A one-dimensional cluster A₂B₂ with contact forces

The real line holds two bosons A of mass 1 and two bosons B of mass 2. H = Σpᵢ²/2mᵢ + Σgᵢⱼδ(xᵢ − xⱼ) over six pairs (ħ = 1), where g(AA) = 1, g(AB) = −2 and g(BB) = −2. Is A₂B₂ stable, and where is the bottom E of its spectrum?

Decimal bounds, including those on the margin of stability, are rounded outwards (lower ones down, upper ones up). Percentages come from the printed bounds.

A pair of reduced mass μ has the cusp exp(−κ|x|), with κ = −μg: κ(AA) = −1 × 1/2 = −1/2, κ(AB) = 2 × 2/3 = 4/3 and κ(BB) = 2 × 1 = 2. So AB is bound at −½ × 4/3 × 2 = −4/3 and B₂ is bound at −½ × 2 × 2 = −2.

Hall–Post: the internal kinetic energy is the sum of the pairs' relative ones with weights (mᵢ + mⱼ)/6, and each weight divides that pair's energy. Dropping the AA repulsion leaves E ≥ −4 × (4/3)/(1/2) − 2/(2/3) = −41/3 ≥ −13.6667.

Barta: E is at least the least Hψ/ψ of any positive ψ. The product ψ of the six cusps cancels every δ, and decays in each gap at the rate a = Σκ of the pairs spanning it. With vᵢ = −∂ᵢ ln ψ/mᵢ, the four orderings up to reflection have
ordering | a | v | Hψ/ψ = −Σ½mv² | probability
AABB | 13/6, 16/3, 14/3 | −13/6, −19/6, 1/3, 7/3 | −169/72 − 361/72 − 1/9 − 49/9 = −155/12 | 0.2528
ABAB | 13/6, 25/6, 14/3 | −13/6, −1, −1/2, 7/3 | −169/72 − 1 − 1/8 − 49/9 = −107/12 | 0.3236
ABBA | 13/6, 25/6, 13/6 | −13/6, −1, 1, 13/6 | −169/72 − 1 − 1 − 169/72 = −241/36 | 0.3485
BAAB | 14/3, 25/6, 14/3 | −7/3, 1/2, −1/2, 7/3 | −49/9 − 1/8 − 1/8 − 49/9 = −401/36 | 0.0751
The least value, in AABB, proves E ≥ −155/12 ≥ −12.9167. The probabilities go as 1/Πa, halved for ABBA and BAAB with no separate mirror image, and averaging with their unrounded values gives E ≤ −9.3204.

The v need not be a gradient. Squaring ∂ᵢ + mᵢvᵢ proves E ≥ −max Σ½mv² whenever the separation speeds of two neighbours, before and after their exchange, add up to at least −2g: −2 for AA, 4 for AB and 4 for BB. The optimum rounds to this, with v reversed and negated in mirror images.
ordering | v | Σ½mv²
AABB | −1.71, −2.71, 0.11, 2.11 | 9.5983
ABAB | −2.45, −1.11, 0.07, 2.31 | 9.5719
ABBA | −2.76, −1, 1, 2.76 | 9.6176
BAAB | −2.16, 0.5, −0.5, 2.16 | 9.5812
In AABB, for instance, AA has 2 × (−1) = −2, AB has 2.82 + 1.18 = 4 with ABAB and BB has 2 × 2 = 4. Hence E ≥ −9.6176.

For an upper bound, let the rate in a gap depend freely on the two groups that it separates: a = 2.4 for A–AB₂, 4.5 for B–A₂B, 5 for A₂–B₂ and 4.4 for AB–AB.
ordering | probability | v | Σ½mv² | contacts Σga
AABB | 0.2853 | −2.4, −2.6, 0.25, 2.25 | 11.39 | 2.4 − 10 − 9 = −16.6
ABAB | 0.3242 | −2.4, −1, −0.1, 2.25 | 8.948 | −4.8 − 8.8 − 9 = −22.6
ABBA | 0.3040 | −2.4, −1, 1, 2.4 | 7.760 | −4.8 − 8.8 − 4.8 = −18.4
BAAB | 0.0865 | −2.25, 0.1, −0.1, 2.25 | 10.14 | −9 + 4.4 − 9 = −13.6
The unrounded entries give E ≤ −9.4484, and sums of 3, 8 and 24 such functions, with identical particles told apart and then symmetrized, give −9.4869, −9.4994 and −9.5056 (0.86 s).

Against E ≤ −9.5056, relative gaps are 44% for Hall–Post, 36% for Barta and 0.93% for the unrounded v, whose bound is −9.5936 (8 ms). Dropping the AA repulsion lowers that to −10.669. Uncertified, the optimum's multipliers (and the trial state) give probability 0.314 (0.326) to ABAB, 0.333 (0.305) to AABB and 0.264 (0.286) to ABBA, the trial state's three likeliest orderings, while ⟨δ⟩ is 0.91 (1.01) for AA, 1.85 (1.84) for AB and 2.66 (2.65) for BB.

The same bound on the fragments gives thresholds of at least −6.1981 for A + AB₂, −8/3 for AB + AB, at least −2.2500 for B + A₂B and −2 for A₂ + B₂. So A₂B₂ is stable, by at least 3.3075, or about 35% of |E|.